Proving the ground-state spin of a complete bipartite graph of 3 and 5 sites as a site energy varies

The eight sites have one orbital each, and the 15 bonds are 3–4, 1–4, 1–5, 1–6, 1–7, 1–8, 2–4, 2–5, 2–6, 2–7, 2–8, 3–5, 3–6, 3–7 and 3–8. The Hamiltonian is H = −t Σ hᵢⱼ + Σ εᵢnᵢ + U Σ nᵢ↑nᵢ↓, where hᵢⱼ = Σσ (c†ᵢσ cⱼσ + h.c.) hops along a bond. Here t = 1 and U = 4, so energies are in units of t. The site energy εᵢ is −3 on sites 4, 5, 6, 7 and 8, and 0 elsewhere.

Let H(λ) be this Hamiltonian with the energy of sites 4, 5, 6 and 7 raised by λ. E(S) is the finite model's lowest energy with six electrons and total spin S. Which spin is lowest at each point of 1.5 ≤ λ ≤ 5?

Lower bounds are rounded down, intervals where the spin is proved are rounded inwards, and those that contain a crossing outwards. Percentages come from the printed intervals.

Values on a grid prove nothing in between, but each E is a minimum of functions linear in λ, and so is concave. It therefore lies above the chord through any two lower bounds, between their points, and below the straight line ⟨H(λ)⟩ of any one trial state, whose slope is that state's occupation of the shifted sites. The lower bounds below come from verified Cholesky factorizations (the numbers of multiplets are 1176 for S = 0, 1512 for S = 1 and 420 for S = 2; 13 s in all), and the lines from the lowest state at each point, rounded upwards.

λ | E(0) ≥ | line above E(0) | E(1) ≥ | line above E(1) | E(2) ≥ | line above E(2) | other spins ≥
1.5 | −14.3291 | −19.861 + 3.6881λ | −14.6444 | −20.4471 + 3.8686λ | −15.0140 | −20.9395 + 3.9505λ | −12.1004
2.95 | −9.3980 | −18.1946 + 2.982λ | −9.3452 | −18.1491 + 2.9845λ | −9.4060 | −20.5716 + 3.785λ | −6.8729
3 | −9.2491 | −18.1698 + 2.9736λ | −9.1962 | −18.1238 + 2.976λ | −9.2169 | −20.5548 + 3.7794λ | −6.6954
3.3 | −8.3646 | −18.0107 + 2.9231λ | −8.3146 | −17.8211 + 2.8808λ | −8.2615 | −17.7426 + 2.8731λ | −5.9343
3.4 | −8.0734 | −15.0862 + 2.0627λ | −8.0384 | −15.041 + 2.0597λ | −7.9750 | −17.6893 + 2.8572λ | −5.6822
3.5 | −7.8677 | −15.0479 + 2.0515λ | −7.8331 | −14.9932 + 2.0458λ | −7.7555 | −14.8079 + 2.0151λ | −5.4307
3.6 | −7.6631 | −15.0086 + 2.0405λ | −7.6292 | −14.9435 + 2.0318λ | −7.5548 | −14.7466 + 1.9978λ | −5.1801
3.8 | −7.2572 | −14.9274 + 2.0185λ | −7.3702 | −12.2287 + 1.2786λ | −7.1588 | −14.6183 + 1.9631λ | −4.6811
5 | −5.2360 | −10.5837 + 1.0696λ | −5.9422 | −11.4531 + 1.1022λ | −4.9268 | −13.7199 + 1.7587λ | −1.7503

The lines above E(2) from λ = 1.5 and 2.95 meet at λ ≈ 2.22296, at a height of −12.1577. The nearest rival chord, under E(1), is at −12.0023 there and clears both ends too, so S = 2 on that whole interval. Between λ = 2.95 and 3, the chord under E(0) minus the line −20.5716 + 3.785λ above E(2) goes from 0.00785 to −0.0325, which gives S = 2 from 2.95 up to 2.9597. Between λ = 3.6 and 3.8, the chord under E(1) minus the line −15.0086 + 2.0405λ above E(0) goes from 0.0336 to −0.1155, which gives S = 0 from 3.6 up to 3.6450. Between λ = 3.8 and 3.6, the chord under E(0) minus the line −12.2287 + 1.2786λ above E(1) goes from 0.11282 to −0.03736, which gives S = 1 from 3.8 down to 3.6498. The points were chosen one at a time, each near the middle of a long stretch that was still open. Using every interval's chords and the lines from its two ends, they decide this much:

point added | proved | share of the range left open
1.5 and 5 | S = 2 on (1.5, 1.75); S = 1 on (4.53, 5) | 79%
3 | S = 2 on (1.5, 2.91); S = 0 on (2.97, 3.03); S = 1 on (4.22, 5) | 36%
3.5 | S = 2 on (1.5, 2.91); S = 0 on (2.97, 3.21) and (3.45, 3.54); S = 1 on (3.92, 5) | 19%
3.8 | S = 2 on (1.5, 2.91); S = 0 on (2.97, 3.21) and (3.45, 3.56); S = 1 on (3.66, 5) | 11%
3.3 | S = 2 on (1.5, 2.917); S = 0 on (2.964, 3.396) and (3.403, 3.567); S = 1 on (3.651, 5) | 3.9%
3.6 | S = 2 on (1.5, 2.917); S = 0 on (2.964, 3.396) and (3.403, 3.645); S = 1 on (3.65, 5) | 1.7%
2.95 | S = 2 on (1.5, 2.9597); S = 0 on (2.9603, 3.3967) and (3.403, 3.645); S = 1 on (3.6498, 5) | 0.33%
3.4 | S = 2 on (1.5, 2.9597); S = 0 on (2.9603, 3.645); S = 1 on (3.6498, 5) | 0.15%

The quintet and the singlet cross somewhere in 2.9597 ≤ λ ≤ 2.9603. At λ = 2.95 their lines' slopes are 3.785 and 2.982, so raising λ favours the singlet. The singlet and the triplet cross somewhere in 3.6450 ≤ λ ≤ 3.6498. At λ = 3.6 their lines' slopes are 2.0405 and 2.0318, so raising λ favours the triplet.